The saturation field of a Heisenberg magnet on a graph of six sites and eight bonds

Site i has spin sᵢ and spin vector Sᵢ (ħ = 1). When −BΣᵢ Sᵢᶻ is added, the fully polarized state is a ground state exactly when B ≥ B*. Enclose B* for
  (a) H = 3S₁·S₂ + 2S₂·S₃ + S₂·S₄ + 2S₃·S₄ + S₃·S₅ + S₄·S₅ + 2S₄·S₆ + S₅·S₆, with all spins 1/2
  (b) H = 2S₁·S₂ + 2S₂·S₃ + 2S₂·S₄ + 3S₃·S₄ + S₃·S₅ + 2S₄·S₅ + 3S₄·S₆ + 3S₅·S₆, with spin 1/2 on sites 1, 3, 5 and 6; 1 on sites 2 and 4

Bounds are rounded outwards (lower ones down, upper ones up). Percentages come from the rounded numbers as printed.

(a) Put nᵢ = sᵢ − Sᵢᶻ ≥ 0 and let J be the couplings. Counted from the polarized state, the energy is Σ Jnᵢnⱼ + Σ (B − Σⱼ Jsⱼ)nᵢ plus the transverse exchange. With |A|² = A†A, that exchange is the cross part of W/2, where
  W = (3/2)|2S₁⁺ + S₂⁺|² + (1/6)|3S₂⁺ + 4S₃⁺ + 2S₄⁺|² + (1/12)|4S₃⁺ + 2S₄⁺ + 3S₅⁺|² + (1/8)|4S₄⁺ + S₅⁺ + 4S₆⁺|² + (1/16)|S₅⁺ + 8S₆⁺|² + (81/16)|S₅⁺|².
The rest of W is Σ κᵢSᵢ⁻Sᵢ⁺, and Sᵢ⁻Sᵢ⁺ = nᵢ(2sᵢ + 1 − nᵢ) ≤ 2sᵢnᵢ. Both W and Σ Jnᵢnⱼ are nonnegative and can be dropped. So no number of flips lowers the energy once B ≥ Σⱼ Jsⱼ + κᵢsᵢ at every site:
site | Σⱼ Jsⱼ | κᵢ | field
1 | 3/2 | 6 | 9/2
2 | 3 | 3/2 + 3/2 = 3 | 9/2
3 | 5/2 | 8/3 + 4/3 = 4 | 9/2
4 | 3 | 2/3 + 1/3 + 2 = 3 | 9/2
5 | 3/2 | 3/4 + 1/8 + 1/16 + 81/16 = 6 | 9/2
6 | 3/2 | 2 + 4 = 6 | 9/2
So B* ≤ 9/2.

One magnon, made by Σ uᵢSᵢ⁻, lowers the energy if B < Σ Jsᵢsⱼ(uᵢ − uⱼ)²/Σ sᵢuᵢ². With u = (−3, 6, −4, 0, 1, 0),
  B* ≥ [(3/4)·9² + (1/2)·10² + (1/4)·6² + (1/2)·4² + (1/4)·5² + (1/2)·1²]/[(1/2)·3² + (1/2)·6² + (1/2)·4² + (1/2)·1²] = 269/62 ≥ 4.3387.

Hence 4.3387 ≤ B* ≤ 4.5, a gap of 3.7% of the lower bound. Numerically (uncertified) B* ≈ 4.3563, so the upper bound has 89% of the slack.

(b) Now
  W = (2/7)|7S₁⁺ + S₂⁺|² + |S₄⁺ + S₅⁺ + 3S₆⁺|² + (1/9)|S₃⁺ + S₄⁺ + 9S₅⁺|² + (1/153)|18S₂⁺ + 26S₃⁺ + 17S₄⁺|² + (6/119)|−3S₂⁺ + 7S₃⁺|² + (15/7)|S₂⁺|².
It is enough that B reach these fields:
site | Σⱼ Jsⱼ | κᵢ | field
1 | 2 | 14 | 9
2 | 4 | 2/7 + 36/17 + 54/119 + 15/7 = 5 | 9
3 | 11/2 | 1/9 + 676/153 + 42/17 = 7 | 9
4 | 6 | 1 + 1/9 + 17/9 = 3 | 9
5 | 4 | 1 + 9 = 10 | 9
6 | 9/2 | 9 | 9
So B* ≤ 9.

With u = (1, −2, −4, 6, −1, −4),
  B* ≥ [2·3² + 2² + 2·8² + 3·10² + 7²]/[1² + 2² + 4² + 6²] = 499/57 ≥ 8.7543.

Hence 8.7543 ≤ B* ≤ 9, a gap of 2.8% of the lower bound. Numerically B* ≈ 8.7719, so the upper bound has 93% of the slack.